Ground-state bootstrap of coupled anharmonic modes

On the whole of ℝ², with ħ = 1, H = ½(p_x² + p_y²) + V and
  V = 0.25x⁴ + y⁴ − 0.5x²y − 0.1x²y² − 0.5y³.
Bound the ground energy E₀ on both sides.

Bounds, including derived ones, are rounded outwards (lower ones down, upper ones up). Widths, growth factors and percentages come from the printed numbers, and keep two significant digits.

The ground state is invariant under x → −x. The partial derivatives of V are
  V_x = x³ − 0.2xy² − xy
  V_y = −0.2x²y + 4y³ − 0.5x² − 1.5y²
Stationarity, ⟨[H, O]⟩ = 0, gives
  O = xp_x: ⟨p_x²⟩ = ⟨x⁴⟩ − 0.2⟨x²y²⟩ − ⟨x²y⟩
  O = yp_y: ⟨p_y²⟩ = −0.2⟨x²y²⟩ + 4⟨y⁴⟩ − 0.5⟨x²y⟩ − 1.5⟨y³⟩
  O = p_y: −0.2⟨x²y⟩ + 4⟨y³⟩ − 0.5⟨x²⟩ − 1.5⟨y²⟩ = 0
So E₀ = ⟨ε⟩, with ε = 0.75x⁴ − 0.3x²y² + 3y⁴ − 1.25x²y − 1.25y³.

Every state has ⟨O†O⟩ ≥ 0, and the ground state also has ⟨O†[H, O]⟩ ≥ 0, as O cannot lower its energy. For O = ∂_x + W, with a polynomial W, these are ⟨P⟩ ≥ 0 and ⟨N⟩ ≥ 0, where
  P = xV_x + W² − W_x, N = ½V_xx − 2WV_x + 0.5|∇W|², and likewise in the other variables.

From below:
  O = ∂_x + 0.7x: P₁ = x⁴ − 0.2x²y² − x²y + 0.49x² − 0.7
  O = ∂_y + 1.1y − 0.5x² + 0.3y²: P₂ = 0.25x⁴ − 0.5x²y² + 4.09y⁴ − 1.6x²y − 0.84y³ + 1.21y² − 0.6y − 1.1
  ε − 0.5P₁ − 0.5P₂ = 0.125x⁴ + 0.05x²y² + 0.955y⁴ + 0.05x²y − 0.83y³ − 0.245x² − 0.605y² + 0.3y + 0.9
This equals 0.61 + vᵀGv, where the positive pivots of G's Gaussian elimination show that it is a sum of squares:
  v = (y², x², y, 1), G = [0.955, 0.025, −0.415, −0.41; 0.025, 0.125, 0.025, −0.1225; −0.415, 0.025, 0.215, 0.15; −0.41, −0.1225, 0.15, 0.29], pivots ≈ 0.96, 0.12, 0.024, 0.013
Hence E₀ ≥ 0.61.

From above:
  O = ∂_x + 1.9x: N₃ = −3.8x⁴ + 0.76x²y² + 3.8x²y + 1.5x² − 0.1y² − 0.5y + 1.805
  O = ∂_y + 2.9y: N₄ = 1.16x²y² − 23.2y⁴ + 2.9x²y + 8.7y³ − 0.1x² + 6y² − 1.5y + 4.205
  −ε − 0.24N₃ − 0.16N₄ − 0.05V_y = 0.162x⁴ − 0.068x²y² + 0.712y⁴ − 0.116x²y − 0.342y³ − 0.319x² − 0.861y² + 0.36y − 1.106
This equals −1.65 + vᵀGv:
  v = (y², x², y, 1), G = [0.712, −0.034, −0.171, −0.47; −0.034, 0.162, −0.058, −0.1595; −0.171, −0.058, 0.079, 0.18; −0.47, −0.1595, 0.18, 0.544], pivots ≈ 0.71, 0.16, 0.011, 0.021
Hence E₀ ≤ 1.65.

Give weight 1 to x and y and weight 2 to each momentum. Both conditions, for all O up to a total weight, and stationarity, for products of two such O, form a semidefinite program in the moments. Its least and greatest ⟨H⟩ bound E₀, and its duals are checked exactly. The width between the bounds is relative to the zero-point energy, E₀ − min V ≈ 1.09.

constraints | free moments | lower | upper | width | seconds
⟨V⟩ with position moments only | 8 | −0.0937 | none | — | 0.02
weight 2, without ⟨O†[H, O]⟩ ≥ 0 | 7 | 0.643 | none | — | 0.02
weight 2 (8 operators) | 10 | 0.643 | 1.596 | 0.87 | 0.03
weight 3 (16 operators) | 20 | 0.9879 | 1.051 | 0.058 | 0.06
weight 4 (30 operators) | 30 | 0.994101 | 0.9955 | 0.0013 | 0.2
weight 5 (50 operators) | 48 | 0.99414915 | 0.9941525 | 3.1×10⁻⁶ | 0.5
weight 6 (80 operators) | 65 | 0.99414928 | 0.99414931 | 2.8×10⁻⁸ | 2

Trial states give E₀ ≤ 1.0035 (Hartree product) and E₀ ≤ 0.99414929 (44 oscillator states a variable). The bootstrap's upper bound passes the first at weight 4.

With constraints left out at weight 4, each bound's distance from the opposite end of the best interval, [0.99414928, 0.99414929], grows by the factor in brackets:

restriction | lower | upper
no product of two momenta | 0.99384 (×6.4) | 0.9958 (×1.2)
⟨O†O⟩ only without momenta | 0.723 (×5600) | 1.123 (×95)
⟨O†[H, O]⟩ ≥ 0 only to weight 3, stationarity kept | 0.9883 (×120) | 1.051 (×42)
no O of weight 4 acts on x | 0.9915 (×55) | 1.025 (×23)
no O of weight 4 acts on y | 0.9910 (×65) | 1.030 (×27)

The same constraints bound other means. The further columns are uncertified.

mean of | certified at weight 4 | a loose optimum at weight 2, without ⟨O†[H, O]⟩ ≥ 0 | Hartree product state
y | [0.2263, 0.2279] | 0.21 | 0.22
x² | [0.5121, 0.5158] | 0.75 | 0.50
y² | [0.3486, 0.3502] | 0.46 | 0.35
x²y² | [0.1979, 0.2009] | 0.35 | 0.17
x⁴ | [0.7030, 0.7057] | 0.56 | 0.66
p_x² | [0.5122, 0.5133] | 0.33 | 0.52

The covariance of x² and y² is in [0.0172, 0.0224], so they are correlated. The variance of y is at least 0.296, so the dipole sum rule makes its polarizability at least 4 × 0.296² ≥ 0.350. A Gaussian with variances 0.47 and 0.28, centred at (0, 0.21), gives E₀ ≤ 1.0319, above the best upper bound by 3.5% of the zero-point energy.